Extended Bose–Hubbard model on the Kekulé honeycomb lattice at filling 1

Each site of the infinite Kekulé honeycomb lattice (disjoint hexagons, joined by link bonds) holds any number of bosons, n = b†b. A site has 2 hexagon bonds and 1 link bond.
H = −Σ_hexagon K_ij − ½ Σ_link K_ij + 2 Σ_hexagon n_i n_j + Σ_link n_i n_j + Σ u_i, with K_ij = b_i†b_j + h.c. and u = 8n(n − 1).
Bound e, the lowest energy per site at mean density ⟨n⟩ = 1.

Bounds and percentage ranges are rounded outwards (lower ends down, upper ends up). Gaps and other percentages come from the printed numbers.

Anderson's bound writes H as a sum of overlapping cluster Hamiltonians h, each at least its lowest level. A chemical potential handles the density: replacing u by v = u − 6n shifts e by −6. Each h conserves N = Σ n, so small N can be diagonalized (levels at or near the minimum are rounded down, to certified floors). For the tail of large N, h is bounded by a sum of one-site floors, since ±K_ij ≤ n_i + n_j, and n_i n_j ≥ 0.
A hexagon bond has h = −K₁₂ + 2n₁n₂ + 0.4(v₁ + v₂). On |1, 1⟩, |2, 0⟩ (symmetrized) it is [−2.8, −2; −2, 1.6]. For N = 0…3 the lowest levels are 0, −3.4, −3.5733, 0.929. For whole n the floor is 3.2n² − 6.6n ≥ 3n − 6.4 on each end, so h ≥ 3N − 12.8, which is at least −0.8 from N = 4 on.
A link bond has 1/2 times the h of a hexagon bond.
So e ≥ 6 − 3.5733 + 1/2 × (−1.7867) ≥ 1.533.

For the star of bonds around a site, let h be 0.79u − 8.15n at the centre, plus the mean of 0.2u − 3.11n − K + 2n n_centre over its 2 hexagon neighbours, plus 0.01u − 0.45n − 0.25K + 0.5n n_centre for its link neighbour. For N = 0…7 the lowest levels are 0, −8.233, −9.059, −9.628, −9.6292, −9.478, −9.181, −8.749, and none is below −8.197 from there to N = 19. For whole n the floor is 6.32n² − 15.72n ≥ n − 10.4 on the centre, 0.8n² − 2.855n ≥ n − 4.51 on each of 2 tips and 0.08n² − 0.78n ≥ n − 9.9 on one tip, so h ≥ N − 29.32, which is at least −9.32 from N = 20 on. The stars add up to H with u replaced by u − 11.71n, so e ≥ 11.71 − 9.6292 ≥ 2.080.

Trial states bound e from above. The best Gutzwiller product of one-site states that was found has n = 1. On-site energy 0, neighbours' interaction 2.5 and hopping 0 give e ≤ 2.500. Products of clusters of 2 sites, holding 1/2 of the hexagon bonds, give 2.360. Those of 4 sites, holding 2/3 of the hexagon bonds and 1/6 of the link bonds, give 2.307. A pair gas starts from n = 1 everywhere, with energy 2.5. Exciting a bond to (|2, 0⟩ + |0, 2⟩)/√2 costs Δ = 14 and 15, with matrix element τ = 2 and 1 on hexagon and link bonds. Let ψ be the square root of a distribution that excites disjoint bonds with weight y² each, y = 0.13 and 0.062. As ψ ≥ 0 and no off-diagonal element of H is positive, other hops can be dropped, and a bond that is excited with probability w adds at most w(Δ − 2τ/y). The monomer–dimer recursion gives w ≥ 0.01597 and 0.003588. With 1 and 1/2 bonds per site that adds at most −0.298, so e ≤ 2.202.

In the table, a cluster's bonds first have equal weights within a class, each with its share of its ends. Then each u, n, K_ij and n_i n_j gets its own weight. The chemical potential is optimized for every entry. Sectors up to the listed N are certified one by one, on symmetric states, which hold the lowest level by Perron–Frobenius. A double star is a bond and every bond that touches it. An asterisk means that the tail's floor is reached, so a higher N could do better. Gaps from the reweighted bounds to 2.202 are relative to T = 0.549, the size of the retained hopping energy in the pair gas.
clusters | sites | N ≤ | states in the largest sector | e ≥ (equal) | e ≥ (reweighted) | gap | seconds
bonds | 2, 2 | 24 | 13 | 1.533 | 1.533 | 122% | 0.2
stars | 4 | 17 | 615 | 2.001 | 2.080* | 22% | 1
double stars | 6, 6 | 25 | 71253 | 2.041 | 2.135* | 12% | 94
hexagons | 6, 6 | 12 | 1047 | 2.037 | 2.042 | 29% | 0.5

For the double stars, leaving the weights of n, of u or of the bonds unoptimized gives 2.101, 2.052 or 2.093. With all weights free, also making equivalent sites agree on every P(n) up to n = 4 gives 2.136. Thus 2.136 ≤ e ≤ 2.202, and the Gutzwiller bound is too high by 54% to 67% of T.

With the hopping scaled by s, using reweighted stars:
s | e ≥ | Gutzwiller e ≤ | its largest |⟨b⟩|
1/4 | 2.478 | 2.500 | 0
1/2 | 2.407 | 2.500 | 0
3/4 | 2.277 | 2.500 | 0
5/4 | 1.816 | 2.462 | 0.44
3/2 | 1.487 | 2.275 | 0.63
2 | 0.677 | 1.635 | 0.78
As e is concave in s, the true hopping energy at s = 1 is at least (1.487 − 2.202)/0.5 = −1.43 and at most (2.202 − 2.407)/0.5 = −0.41.